Testing second-order perturbation theory for a three-term power-law potential in four dimensions

(a) A particle in four dimensions has H = −∇² + V with V = r²/10 + r/10 − 3/r (ħ²/2m = 1). E₀ is its lowest energy. Let C be the energy through second order in P = r²/10 + r/10. First order is too high and the second-order term is negative, which suggests E₀ ≥ C. Prove or refute this.
(b) A particle in four dimensions has H = −∇² + V with V = r²/10 + r/10 − 7/r (ħ²/2m = 1). E₀ is its lowest energy with angular momentum ℓ = 2. The rest is as in (a).

Bounds are rounded outwards (lower ones down, upper ones up), and in the proof C is rounded towards E₀. Gaps and percentages come from the rounded numbers as printed.

(a) The ground state has no node, so work among radial states. Here ∇²ψ = ψ″ + 3ψ′/r, with weight r³.

Without P the state is φ = e^(−r), at energy −1. Averaging over the normalized φ², ⟨rⁿ⁺¹⟩/⟨rⁿ⟩ = (n + 4)/2, so ⟨r⟩ = 2, ⟨r²⟩ = 5, ⟨r³⟩ = 15, ⟨r⁴⟩ = 105/2 and ⟨r⁵⟩ = 210. Then the first order is ⟨r²/10 + r/10⟩ = 1/2 + 1/5 = 7/10. The correction gφ solves −∇²g + 2g′ = −r²/10 − r/10 + 7/10, and matching powers gives g = −r³/60 − 7r²/80. The second order is
  ⟨g(P − 7/10)⟩ = ⟨−r⁵/600 − r⁴/96 + 7r³/2400 + 49r²/800⟩ = −7/20 − 35/64 + 7/160 + 49/160 = −35/64
so C = −1 + 7/10 − 35/64 = −271/320 < −0.8468.

For real W(r), integrating ‖ψ′ + Wψ‖² by parts gives H = A†A + U, with A = d/dr + W and U = V + div W − W², where div W = W′ + 3W/r (it is enough to treat ψ that vanish near r = 0). As A†A ≥ 0, E₀ ≥ inf U, and a number lies under U if the difference can be written with no negative term. With W = a, U = r²/10 + r/10 − a² + (3a − 3)/r, and inf U is largest near a = 1.19. For W = 4/3,
  div W = 4/r and W² = 16/9
  U = r²/10 + r/10 − 16/9 + 1/r
  r(U + 3/4) = r³/10 + r²/10 − 37r/36 + 1 = (r − 5/3)²(r/10 + 187/720) + (25/144)(r − 19/15)² ≥ 0
so E₀ ≥ −3/4 = −0.75. That exceeds C, so the claim is true here.

Upper bound. The mean energy of any trial state is at least E₀. The state ψ = e^(−ar) has ⟨rⁿ⁺¹⟩/⟨rⁿ⟩ = (n + 4)/(2a), and kinetic energy a². So ⟨H⟩ = a² + 1/(2a²) + 1/(5a) − 2a, which has a minimum near a = 1.29, and a = 4/3 gives E₀ ≤ 16/9 + 9/32 + 3/20 − 8/3 = −659/1440 < −0.4576.

A more flexible state does better. Take ψ = (1 + 5r/6)φ with φ = e^(−5r/3), so that ψ′/φ = −25r/18 − 5/6. Averaging over the normalized φ², ⟨rⁿ⁺¹⟩/⟨rⁿ⟩ = 3(n + 4)/10, so ⟨1/r⟩ = 10/9, ⟨r⟩ = 6/5, ⟨r²⟩ = 9/5, ⟨r³⟩ = 81/25 and ⟨r⁴⟩ = 1701/250. Then
  norm = ⟨25r²/36 + 5r/3 + 1⟩ = 5/4 + 2 + 1 = 17/4
  kinetic = ⟨625r²/324 + 125r/54 + 25/36⟩ = 125/36 + 25/9 + 25/36 = 125/18
  potential = ⟨5r⁴/72 + 17r³/72 + 4r²/15 − 119r/60 − 5 − 3/r⟩ = 189/400 + 153/200 + 12/25 − 119/50 − 5 − 10/3 = −2159/240
and E₀ ≤ (125/18 − 2159/240)/(17/4) = −1477/3060 < −0.4826.

So −0.7500 ≤ E₀ ≤ −0.4826, a gap of 17% of the kinetic energy (1.61). Numerically (uncertified) E₀ ≈ −0.48769. On the same scale the lower bound misses it by 16%, and the upper bounds −0.4576 and −0.4826 by 1.9% and 0.32%. C ≈ −0.84688 lies below the numerical E₀ by 22% of that scale.

(b) Writing ψ = r²Yf(r), with Y a spherical harmonic, makes f a radial function in 8 dimensions, with ∇²f = f″ + 7f′/r and weight r⁷.

Without P the state is φ = e^(−r), at energy −1. Averaging over the normalized φ², ⟨rⁿ⁺¹⟩/⟨rⁿ⟩ = (n + 8)/2, so ⟨r⟩ = 4, ⟨r²⟩ = 18, ⟨r³⟩ = 90, ⟨r⁴⟩ = 495 and ⟨r⁵⟩ = 2970. Then the first order is ⟨r²/10 + r/10⟩ = 9/5 + 2/5 = 11/5. The correction gφ solves −∇²g + 2g′ = −r²/10 − r/10 + 11/5, and matching powers gives g = −r³/60 − 11r²/80. The second order is
  ⟨g(P − 11/5)⟩ = ⟨−r⁵/600 − 37r⁴/2400 + 11r³/480 + 121r²/400⟩ = −99/20 − 1221/160 + 33/16 + 1089/200 = −4059/800
so C = −1 + 11/5 − 4059/800 = −3099/800 < −3.873.

For real W(r), integrating ‖f′ + Wf‖² by parts gives H = A†A + U, with A = d/dr + W and U = V + div W − W², where div W = W′ + 7W/r (it is enough to treat f that vanish near r = 0). With W = a, U = r²/10 + r/10 − a² + (7a − 7)/r, and inf U is largest near a = 1.47. For W = 3/2,
  div W = 21/(2r) and W² = 9/4
  U = r²/10 + r/10 − 9/4 + 7/(2r)
  rU = r³/10 + r²/10 − 9r/4 + 7/2 = (r − 5/2)²(r/10 + 43/80) + (1/16)(r − 3/2)² ≥ 0
so E₀ ≥ 0. That exceeds C, so the claim is true here.

Upper bound. Take f = φ = r e^(−2r), so that f′/φ = 1/r − 2. Averaging over the normalized φ², ⟨rⁿ⁺¹⟩/⟨rⁿ⟩ = (n + 10)/4, so ⟨1/r²⟩ = 2/9, ⟨1/r⟩ = 4/9, ⟨r⟩ = 5/2 and ⟨r²⟩ = 55/8. Then
  kinetic = ⟨4 − 4/r + 1/r²⟩ = 4 − 16/9 + 2/9 = 22/9
  potential = ⟨r²/10 + r/10 − 7/r⟩ = 11/16 + 1/4 − 28/9 = −313/144
and E₀ ≤ 22/9 − 313/144 = 13/48 < 0.271.

So 0.000 ≤ E₀ ≤ 0.271, a gap of 12% of the kinetic energy (2.35). Numerically (uncertified) E₀ ≈ 0.2606. On the same scale the lower bound misses it by 11%, and the upper by 0.44%. C ≈ −3.8738 lies below the numerical E₀ by 176% of that scale.